How much frustration a ferromagnet on a modulated checkerboard lattice survives, J = (J₁, −0.5, −1)

Spins 1/2 sit on an infinite checkerboard lattice with a periodic pattern of couplings. Its 2D cell has four sites (A1 to A4), and A3(1,0) is A3 shifted by (1,0) cells. Each cell's twelve bonds form three symmetry classes:
class 1, J₁ > 0: A1–A3(1,0), A1–A4, A2–A3, A2–A4(−1,0) (making squares)
class 2, J₂ = −0.5: A1–A3, A1–A4(0,1), A2–A3(0,−1), A2–A4 (making squares)
class 3, J₃ = −1: A1–A2, A1–A2(1,1), A3–A4, A3–A4(−1,1) (making chains)
H = Σ J Sᵢ·Sⱼ counts each bond once, with ħ = 1. Bound J₁*, the largest J₁ at which the fully polarized state is a ground state.

Bounds are rounded outwards (lower ones down, upper ones up). Gaps and percentages come from the printed bounds.

Let p₁, p₂, p₃ average the singlet projector Π = 1/4 − S·S by class. A cell's energy exceeds the polarized state's by −4J₁p₁ + 2p₂ + 4p₃. Three spins obey aΠ₁₂ + bΠ₂₃ ≥ Π₁₃/(1/a + 1/b) for a, b > 0, like conductances in series. The path A1–A4(0,1)–A3(1,0) spans a class-1 bond. Sharing each ferromagnetic coupling among that path's symmetry copies gives 1/2 to its one class-2 bond and 1 to its one class-3 bond. So J₁* ≥ 1/(2 + 1) = 1/3.

To test a magnon, tilt the spins by small angles proportional to u = 0, 0, 1, 1 on A1, A2, A3, A4 in every cell. A bond's Π is then proportional to (Δu)², and by class Σ(Δu)² is 4 × 1² = 4, 4 × 1² = 4 and 0. So J₁* ≤ (0.5 × 4)/4 = 1/2 = 0.5.

Each of these optimized states lies below the polarized one for J₁ over its entry, by interval arithmetic.
state | J₁* ≤
two magnons over 3000 nearby relative positions, with Bloch phases (0°, 0°) per cell | 0.481
three magnons over 9000 nearby relative positions, with Bloch phases (0°, 0°) per cell | 0.484
four magnons over 12000 nearby relative positions, with Bloch phases (0°, 0°) per cell | 0.496
four unentangled spins, repeated by (1,0) (0,1), with p₁ = 0.50 | 0.501
one 16-site cluster, repeated by (2,0) (1,−2), with p₁ = 0.65 | 0.430
one 16-site cluster joined by four 4-site gates, repeated by (2,0) (0,2), with p₁ = 0.65 | 0.429

Spread the coefficients of −4J₁p₁ + 2p₂ + 4p₃ over a cluster to make an operator W, perhaps with added terms whose weights cancel over equivalent places. If W ≥ 0, then summing its symmetry copies shows that no state lies below the polarized one, so J₁* ≥ J₁. Here are six of 50 clusters tried with tuned weights, each the best trade-off of bound and simplicity in its size range, except V, picked as a weaker contrast:
I, a triangle with two of its ten neighbours: A1, A2, A3, A4, A4(−1,1)
II, A1 with its six neighbours and one further site: A1, A3, A4(0,1), A2(0,1), A4, A3(1,0), A2, A2(1,1)
III, a class-2 square with seven of its eight neighbours: A1, A3, A2(0,1), A4(0,1), A1(−1,0), A4(−1,1), A1(0,1), A3(0,1), A2, A4, A2(1,1)
IV, a class-2 square with its eight neighbours: A1, A3, A2(0,1), A4(0,1), A2, A4, A1(−1,0), A1(0,1), A3(1,0), A3(0,1), A2(1,1), A4(−1,1)
V, a class-1 square with its eight neighbours: A1, A4, A2(1,0), A3(1,0), A2, A3, A1(1,0), A1(0,−1), A4(1,0), A4(0,1), A2(1,1), A3(1,−1)
VI, A1 with its six neighbours and seven further sites: A1, A3, A4(0,1), A2(0,1), A4, A3(1,0), A2, A2(1,1), A1(−1,0), A1(0,1), A3(0,1), A4(−1,1), A1(1,0), A1(0,−1)
The table has the best J₁ at which a search by Newton's method certified each, to 0.001, with the number of free weights in brackets.
cluster | sites | equal weights | tuned weights | added pair terms | added four-site terms | gap relative to 0.429 | seconds
I | 5 | 0.313 | 0.338 (4) | none free | none free | 21% | 0.2
II | 8 | 0.278 | 0.373 (4) | 0.375 (7) | 0.377 (25) | 12% | 1
III | 11 | 0.367 | 0.384 (18) | 0.387 (44) | not run | 9.8% | 17
IV | 12 | 0.385 | 0.388 (1) | none free | not run | 9.6% | 1
V | 12 | 0.375 | 0.381 (1) | none free | not run | 11% | 2
VI | 14 | 0.328 | 0.388 (10) | 0.390 (31) | not run | 9.1% | 42

At J₁ = 0.38, number the sites of IV from 1 to 12 and share out these weights evenly:
Π, class 1, total −1.52: −1.52 over 1–6, 1–9, 2–5, 2–7, 3–10, 3–12, 4–8, 4–11
Π, class 2, total 2: 1.3 over 1–2, 1–4, 2–3, 3–4; 0.7 over 5–6, 7–12, 8–10, 9–11
Π, class 3, total 4: 4 over 1–5, 1–11, 2–6, 2–12, 3–7, 3–8, 4–9, 4–10
Interval Cholesky factorization proves W ≥ 0.016 outside the polarized multiplet, where it vanishes, so J₁* ≥ 0.38. The table's 0.388 comes from a separate certificate at that J₁, with the weights tuned to seven decimals.

The best lower bound is the table's entry for VI with added pair terms, whose certificate isn't printed. So 0.390 ≤ J₁* ≤ 0.429. Cluster VI closes 59% of the distance from 1/3 to 0.429. The softest single magnon found would put the threshold at 0.500, which the state of one 16-site cluster joined by four 4-site gates proves too high by at least 0.071.